Which solvable potential comes closest to a Coulomb potential with an exponential well?

In the continuum in three dimensions, H = −½∇² + V(r) in atomic units, with V(r) = −1/r − 0.5e^(−r). With n radial nodes, bound the levels (n = 0, ℓ = 0), (n = 0, ℓ = 1), (n = 1, ℓ = 0) and (n = 2, ℓ = 0) by pointwise comparison with solvable potentials. Errors, in brackets, are relative to the binding energy.

Bounds are rounded outwards (lower ones down, upper ones up). Errors and the gap come from the printed numbers.

Let U be V plus the centrifugal term. If U − W ≥ c everywhere, min–max puts each level above c plus W's level, and U − W ≤ c puts it below. Each c is proved in interval arithmetic, for rounded parameters. Only some of the forms tried are listed. On each side the last is the best, leaving aside any that barely improves on a simpler one. Errors are measured from the middle of the node count's interval.

For n = 0, ℓ = 0, U = −1/r − 0.5e^(−r), and a validated node count gives −0.6588 < E < −0.6587.
- The Coulomb form, W = ½[s(s − 1)/r² − b/r], has the level ½[−b²/(2n + 2s)²]. With s = 1 and b = 2.31: W = −1.155/r and U − W ≥ −0.0314, tightest at r ≈ 0.85. Adding ½[−(2.31/2)²] ≈ −0.6670 gives E ≥ −0.699 (6.1%).
- From below, the search found no gain from moving s away from 1 in the Coulomb form.
- Coulomb, with s = 1 and b = 2: W = −1/r and U − W ≤ 0, tightest at r = ∞. Adding ½[−(2/2)²] ≈ −0.5000 gives E ≤ −0.500 (24%).
- Kratzer, with s = 1.08 and b = 2.53: W = 0.0432/r² − 1.265/r and U − W ≤ 0.0588, tightest at r ≈ 0.41 and 2.9. Adding ½[−(2.53/2.16)²] ≈ −0.6860 gives E ≤ −0.627 (4.8%).
- The trigonometric Rosen–Morse form, W = ½[s(s − 1)α²/sin²(αr) − bα cot(αr)], has the level ½[−b²/(2n + 2s)² + α²(n + s)²] inside a wall at π/α. With α = 0.39, s = 1.03 and b = 2.26: W = 0.002349945/sin²(0.39r) − 0.4407 cot(0.39r) and U − W ≤ −0.1205, tightest at r ≈ 1.5. Adding ½[0.4017² − (2.26/2.06)²] ≈ −0.5211 gives E ≤ −0.641 (2.7%).
The gap is 8.8%. This is how far the two best curves lie from U:
r | 0.25 | 0.59 | 1.2 | 2 | 3.2
probability inside r | 2% | 15% | 52% | 84% | 98%
Coulomb, below | 0.2620 | 0.0169 | 0.0100 | 0.0412 | 0.0595
trigonometric Rosen–Morse, above | 0.0112 | 0.0154 | 0.0031 | 0.0064 | 0.0676

For n = 0, ℓ = 1, U = −1/r − 0.5e^(−r) + 1/r², and a validated node count gives −0.14432 < E < −0.14431.
- Kratzer, with s = 1.76 and b = 1.94: W = 0.6688/r² − 0.97/r and U − W ≥ −0.00068, tightest at r ≈ 2.2 and 22. Adding ½[−(1.94/3.52)²] ≈ −0.15188 gives E ≥ −0.1526 (5.7%).
- The Eckart form, W = ½[s(s − 1)α²/sinh²(αr) − bα coth(αr)], has the level ½[−b²/(2n + 2s)² − α²(n + s)²] if b > 2α(n + s)². With α = 0.15, s = 2 and b = 2.61: W = 0.0225/sinh²(0.15r) − 0.19575 coth(0.15r) and U − W ≥ 0.1115, tightest at r ≈ 1.9 and 5.3. Adding ½[−(2.61/4)² − 0.3²] ≈ −0.25788 gives E ≥ −0.1464 (1.4%).
- Coulomb, with s = 2 and b = 2: W = 1/r² − 1/r and U − W ≤ 0, tightest at r = ∞. Adding ½[−(2/4)²] ≈ −0.1250 gives E ≤ −0.125 (13%).
- Kratzer, with s = 2.02 and b = 2.43: W = 1.0302/r² − 1.215/r and U − W ≤ 0.04395, tightest at r ≈ 3.3. Adding ½[−(2.43/4.04)²] ≈ −0.18089 gives E ≤ −0.1369 (5.1%).

For n = 1, ℓ = 0, U = −1/r − 0.5e^(−r), and a validated node count gives −0.14175 < E < −0.14174.
- Coulomb, with s = 1 and b = 2.37: W = −1.185/r and U − W ≥ 0, tightest at r ≈ 1.0 and ∞. Adding ½[−(2.37/4)²] ≈ −0.1755 gives E ≥ −0.176 (24%).
- Eckart, with α = 0.13, s = 1 and b = 2.57: W = −0.16705 coth(0.13r) and U − W ≥ 0.088, tightest at r ≈ 1.7 and 6.2. Adding ½[−(2.57/4)² − 0.26²] ≈ −0.2402 gives E ≥ −0.153 (7.9%).
- Coulomb, with s = 1 and b = 2: W = −1/r and U − W ≤ 0, tightest at r = ∞. Adding ½[−(2/4)²] ≈ −0.1250 gives E ≤ −0.125 (12%).
- Kratzer, with s = 1.02 and b = 2.27: W = 0.0102/r² − 1.135/r and U − W ≤ 0.02407, tightest at r ≈ 4.2. Adding ½[−(2.27/4.04)²] ≈ −0.15786 gives E ≤ −0.1337 (5.7%).

For n = 2, ℓ = 0, U = −1/r − 0.5e^(−r), and a validated node count gives −0.05997 < E < −0.05996.
- Coulomb, with s = 1 and b = 2.37: W = −1.185/r and U − W ≥ 0, tightest at r ≈ 1.0 and ∞. Adding ½[−(2.37/6)²] ≈ −0.07801 gives E ≥ −0.0781 (30%).
- Eckart, with α = 0.063, s = 1 and b = 2.45: W = −0.077175 coth(0.063r) and U − W ≥ 0.03746, tightest at r ≈ 12. Adding ½[−(2.45/6)² − 0.189²] ≈ −0.10123 gives E ≥ −0.0638 (6.4%).
- Coulomb, with s = 1 and b = 2: W = −1/r and U − W ≤ 0, tightest at r = ∞. Adding ½[−(2/6)²] ≈ −0.05556 gives E ≤ −0.0555 (7.4%).

By these comparisons, the step from (n = 0, ℓ = 1) up to (n = 1, ℓ = 0) is between −0.017 and 0.013, which leaves their order open.